Quantum bond vibrations in a C₂₂H₁₆ skeleton with one five-membered ring, two six-membered rings and one seven-membered ring

In a Su–Schrieffer–Heeger model without Coulomb terms, 22 π electrons in all, each of spin ½, move on 22 carbon atoms, bonded along 1–2–3–4–5–6–7–8–9–10–11–5, 1–22–21–3, 4–20–19–18–6, 8–12–13–14–15–16–17–12. The one-electron matrix h has −t on each of the 25 bonds, and each t is the coordinate of its own untruncated oscillator, with the potential (t − 1)²/κ and the quantum ω. In units of an unstrained bond's hopping, κ = 0.5 and ω = 0.1. Enclose the ground energy E, counted from the free oscillators' zero-point energy.

Bounds are rounded outwards (lower ones down, upper ones up), and both terms of a bond's energy are rounded so as to lower it. The tables' gaps come from the printed numbers.

At t = 1, det(x + h) = (x − 1)(x + 1)(x² + x − 1)(x¹⁸ − x¹⁷ − 22x¹⁶ + 21x¹⁵ + 199x¹⁴ − 180x¹³ − 960x¹² + 814x¹¹ + 2682x¹⁰ − 2096x⁹ − 4413x⁸ + 3087x⁷ + 4163x⁶ − 2466x⁵ − 2085x⁴ + 925x³ + 471x² − 106x − 36). The occupied Hückel levels are −2.435, −2.222, −2.004, −1.697, −1.473, −1.253, −1.077, −1.000, −0.801, −0.618, −0.425, which before rounding give −30.012. A Lewis structure that doubles 1–2, 3–4, 5–11, 6–18, 7–8, 9–10, 12–17, 13–14, 15–16, 19–20, 21–22, at t = 1.5, gives E ≤ −11·2.5 = −27.5.

At any geometry the electrons' energy is at least −tr|X|, with X = h − μ, and tr|X| ≤ tr(A + XA⁻¹X)/2 for every matrix A > 0. That is quadratic in the t's, so H lies above a set of softened harmonic oscillators. For μ = 0 and a diagonal A, each atom adds −A/2. A bond gains −ct², with c the mean of 1/A on its two atoms, and its ground energy is −c/(1 − κc) + (ω/2)(√(1 − κc) − 1).
A = 2, as in McClelland's bound, gives E ≥ −22·1 − 25(0.6667 + 0.0067) = −38.835. Better, take A = 1.9 on the 16 atoms with two bonds and 2.3 on the six atoms with three bonds:
eleven bonds of type 2–2: c = 10/19, 1 − κc = 14/19, energy −0.7143 − 0.0071
ten bonds of type 2–3: c = 210/437, 1 − κc = 332/437, energy −0.6326 − 0.0065
four bonds of type 3–3: c = 10/23, 1 − κc = 18/23, energy −0.5556 − 0.0058
So E ≥ −(16·1.9 + 6·2.3)/2 − 11·0.7214 − 10·0.6391 − 4·0.5614 = −38.672.

From above, relaxing the bonds to t = 1 + κp, with p the bond order, moves the levels to −3.12, −2.87, −2.63, −2.24, −1.93, −1.61, −1.40, −1.34, −1.07, −0.84, −0.57, at an elastic cost of 4.598. From the unrounded levels, that determinant gives E ≤ −34.602, and mixing in states with one phonon and one electron–hole pair gives E ≤ −34.664 (40 ms). The unrounded levels' HOMO–LUMO gap goes from 0.670 to 0.898. The tables give upper minus lower bound relative to the upper bound's gain over Hückel, here 4.652. The choice A = |X|, with μ at the Fermi level, makes the inequality exact at one geometry. At the relaxed one its diagonal is 1.69, 1.65, 1.96, 1.99, 1.99, 2.03, 1.58, 2.00, 1.63, 1.74, 1.64, 2.04, 1.73, 1.78, 1.75, 1.78, 1.73, 1.68, 1.77, 1.68, 1.65, 1.69. The first two rows are worked above, and each later bound is a separate certificate with a full matrix A.
A | E ≥ | gap
a number | −38.835 | 90%
by number of bonds | −38.672 | 86%
|X| with every t ≈ 1.30 | −34.917 | 5.4%
|X| at the relaxed geometry | −34.876 | 4.6%
optimized (60 ms) | −34.871 | 4.4%

At the relaxed geometry the comparison potential touches the true one and is convex, so for classical nuclei that geometry is the global minimum (to 10⁻⁶ in energy). The optimized A leaves frequencies of 0.66 to 0.88 times ω. Against the determinant it loses 0.269, 1.7% of that in the potential's minimum and 98.3% in zero-point energy, while the phonon admixture gains 0.062. Uncertified:
bonds | Hückel p | relaxed t | mean t in the lower bound
1–2, 13–14, 16–17, 21–22 | 0.68 | 1.34 | 1.34
1–22 | 0.62 | 1.31 | 1.30
2–3, 3–21, 5–11 | 0.58 | 1.29 | 1.29
3–4 | 0.42 | 1.20 | 1.20
4–5 | 0.50 | 1.25 | 1.25
4–20 | 0.64 | 1.33 | 1.32
5–6 | 0.48 | 1.24 | 1.24
6–7 | 0.56 | 1.28 | 1.27
6–18 | 0.57 | 1.28 | 1.28
7–8 | 0.63 | 1.32 | 1.32
8–9 | 0.57 | 1.29 | 1.28
8–12 | 0.38 | 1.17 | 1.18
9–10, 14–15, 15–16 | 0.66 | 1.33 | 1.33
10–11 | 0.65 | 1.32 | 1.32
12–13, 12–17 | 0.61 | 1.31 | 1.31
18–19 | 0.69 | 1.35 | 1.35
19–20 | 0.63 | 1.31 | 1.31

one change | range of relaxed t | E ≥, relaxed A | E ≥, optimized A | E ≤ | gap
ω = 0.03 | as above | −34.685 | −34.684 | −34.621 | 1.4%
ω = 0.3 | as above | −35.423 | −35.383 | −34.771 | 13%
ω = 0.5 | as above | −35.970 | −35.870 | −34.860 | 21%
ω = 1 | as above | −37.338 | −37.012 | −35.035 | 39%
κ = 0.1 | 1.04 to 1.07 | −30.991 | −30.990 | −30.944 | 4.9%
κ = 0.2 | 1.07 to 1.14 | −31.965 | −31.964 | −31.875 | 4.8%
κ = 0.3 | 1.11 to 1.21 | −32.938 | −32.936 | −32.805 | 4.7%
κ = 1.2 | 1.37 to 1.88 | unstable | −41.614 | −41.163 | 4.0%
κ = 1.5 | 1.44 to 2.13 | unstable | −44.517 | −43.950 | 4.1%